Free energy of the Ashkin–Teller model on the trellis lattice

The infinite trellis lattice has sites A and B in each cell (x,y). The bonds are A–A(1,0), A–B, A–B(−1,0), A–B(0,−1), B–B(1,0) and their translates, where a bare letter means cell 0. Each site has an arrow at 0, 1, 2 or 3 right angles. δᵢⱼ is 1 for parallel arrows, oᵢⱼ is 1 for opposite ones, and both are otherwise 0. The Boltzmann weight has a factor (5/3)^δᵢⱼ · (3/2)^oᵢⱼ for each bond. Z sums these weights on a box of N sites with free boundaries. Bound p = lim (ln Z)/N, which is −βf per site.

Bounds are rounded outwards (lower ones down, upper ones up). Gaps and percentages come from the printed numbers.

Give the states 0, 1, 2, 3 independent probabilities (2/5, 1/10, 2/5, 1/10) on every site. By Gibbs–Bogoliubov, p is at least any state's entropy plus its mean log weight, here 1.1935 + (17/20) ln(5/3) + (17/20) ln(3/2), so p ≥ 1.9723.

Order the sites by y, then x, then letter, and write the weight as a product of one factor W per site, which depends on that site and on a few earlier ones, its shield. Summing over the last site turns its W into a number R(shield), and so on backwards, so each site multiplies Z by between min R and max R. Moving a positive factor from some sites in one W to their translates in another leaves p unchanged, and can make R more even. Each site is numbered 0, and its shield 1, 2, … is the first k of its list, but always includes those before the semicolon, with which it interacts.
A: B(−1,0), A(−1,0), B(0,−1); B(1,−1), B(2,−1), B(3,−1), B(4,−1)
B: A, B(−1,0); B(1,−1), B(2,−1), B(3,−1), B(−2,0), B(4,−1)
Shield states are listed up to rotations and reflections of all the spins together.

With nothing moved, only the sites that interact with site 0 matter.
A: W = (5/3)^(δ₀₁ + δ₀₂ + δ₀₃) · (3/2)^(o₀₁ + o₀₂ + o₀₃), so R(000) = 125/27 + 2 + 27/8 = 2161/216, R(001) = R(010) = R(011) = 25/9 + 5/3 + 9/4 + 3/2 = 295/36, R(002) = R(020) = R(022) = 25/6 + 2 + 15/4 = 119/12, R(012) = R(013) = R(021) = 2×5/2 + 5/3 + 3/2 = 49/6.
B: W = (5/3)^(δ₀₁ + δ₀₂) · (3/2)^(o₀₁ + o₀₂), so R(00) = 25/9 + 2 + 9/4 = 253/36, R(01) = 2×5/3 + 2×3/2 = 19/3, R(02) = 2×5/2 + 2 = 7.
Hence 49/6 × 19/3 ≤ e^(2p) ≤ 2161/216 × 253/36, and 1.972 ≤ p ≤ 2.127.

At k = 2, move factors from 1,2 of A to 0,1 of B and 1,2 of B to 0,1 of A.
A: W = (5/3)^(δ₀₁ + δ₀₂ + δ₀₃) · (3/2)^(o₀₁ + o₀₂ + o₀₃) · (67/68)^δ₁₂ · (9/8)^δ₀₁ · (10/9)^o₀₁, so R(000) = 10.80, R(001) = 8.662, R(002) = 10.69, R(010) = 8.792, R(011) = 8.569, R(012) = R(021) = 8.757, R(013) = 1.875 + 2×2.500 + 1.667 = 8.542, R(020) = 4.6875 + 2 + 4.1667 ≈ 10.85, R(022) = 10.85.
B: W = (5/3)^(δ₀₁ + δ₀₂) · (3/2)^(o₀₁ + o₀₂) · (68/67)^δ₀₁ · (8/9)^δ₁₂ · (9/10)^o₁₂, so R(00) = 2.506 + 2×0.889 + 2.000 = 6.284, R(01) = 1.6915 + 1.6667 + 2×1.5000 ≈ 6.358, R(02) = 2.284 + 2×0.900 + 2.250 = 6.334.
Hence, rounding outwards, 8.541 × 6.283 ≤ e^(2p) ≤ 10.86 × 6.359, and 1.991 ≤ p ≤ 2.118.

At k = 3, move factors from 1,2 of A to 0,1 of B; 1,3 of A to 0,3 of B and 1,2 of B to 0,1 of A.
A: W = (5/3)^(δ₀₁ + δ₀₂ + δ₀₃) · (3/2)^(o₀₁ + o₀₂ + o₀₃) · (8/9)^(o₁₂ + o₁₃ + δ₁₂ + δ₁₃) · (10/9)^(o₀₁ + δ₀₁), so R(000) = 4.0644 + 2×0.7901 + 2.9630 ≈ 8.608, R(001) = R(010) = 2.7435 + 1.4815 + 2.2222 + 1.3333 ≈ 7.781, R(002) = R(020) = R(022) = 3.658 + 2×0.790 + 3.292 = 8.530, R(011) = 1.8519 + 2.7778 + 1.6667 + 2.2500 ≈ 8.546, R(012) = R(021) = 2×2.4691 + 1.4815 + 1.3333 = 7.753, R(013) = 1.852 + 2×2.500 + 1.667 = 8.519.
B: W = (5/3)^(δ₀₁ + δ₀₂) · (3/2)^(o₀₁ + o₀₂) · (9/8)^(o₀₁ + o₀₃ + δ₀₁ + δ₀₃) · (9/10)^(o₁₂ + δ₁₂), so R(000) = R(002) = 3.164 + 2×0.900 + 2.563 = 7.527, R(001) = 2.8125 + 2×1.0125 + 2.2781 ≈ 7.116, R(010) = R(012) = 2.109 + 1.667 + 1.898 + 1.500 = 7.174, R(011) = R(013) = 2×1.8750 + 2×1.6875 = 7.125, R(020) = R(022) = 2×2.8477 + 2×0.9000 ≈ 7.495, R(021) = 2×2.531 + 2×1.013 = 7.088.
Hence, rounding outwards, 7.753 × 7.087 ≤ e^(2p) ≤ 8.608 × 7.527, and 2.003 ≤ p ≤ 2.086.

Next, arbitrary moved factors are optimized for each side separately, the lower one by a local search. The upper bound is then the Markov entropy decomposition, which replaces the entropy per site by that of a site given its shield. Gaps are relative to Δ = p − 1.9590, the gain over uniformly random states, which is 0.0844 at the midpoint of the best bounds.
k | shield states | p ≥ | p ≤ | gap/Δ | time
2 | 13 | 2.008 | 2.081 | 86% | 0.1 s
3 | 20 | 2.015 | 2.076 | 72% | 0.1 s
4 | 72 | 2.032 | 2.054 | 26% | 0.2 s
5 | 272 | 2.0387 | 2.0478 | 11% | 0.5 s
6 | 1,056 | 2.0405 | 2.0462 | 6.8% | 2 s
7 | 4,160 | 2.0417 | 2.0451 | 4.0% | 30 s

Adding B(1,−1) for A and B(2,−1) for B at k = 4 divides the gap by 2.8, while adding B(1,−1) for B at k = 3 removes 16% of it. The Bethe approximation, 2.0261, lies 18% of Δ below the best lower bound. At k = 5, the upper bound is 2.127 with nothing moved, no better with one-site factors, 2.0483 with pairs, 2.0481 with triples and 2.0478 with four-site factors, as with all factors.

The local distribution that attains the k = 7 upper bound has, uncertified, ⟨δᵢⱼ⟩ = 0.355 and ⟨oᵢⱼ⟩ = 0.317, against 0.340 and 0.340 in the product state. With the weight (3/2)^(oᵢⱼ) changed to w^(oᵢⱼ), the bounds on p are these.
w | product state ≥ | k = 5 ≥ | k = 5 ≤
8/7 | 1.789 | 1.8554 | 1.8582
5/4 | 1.845 | 1.9107 | 1.9145
4/3 | 1.885 | 1.9536 | 1.9587
3/2 | 1.972 | 2.0387 | 2.0478
5/3 | 2.067 | 2.122 | 2.138
2 | 2.255 | 2.291 | 2.316
3 | 2.724 | 2.812 | 2.827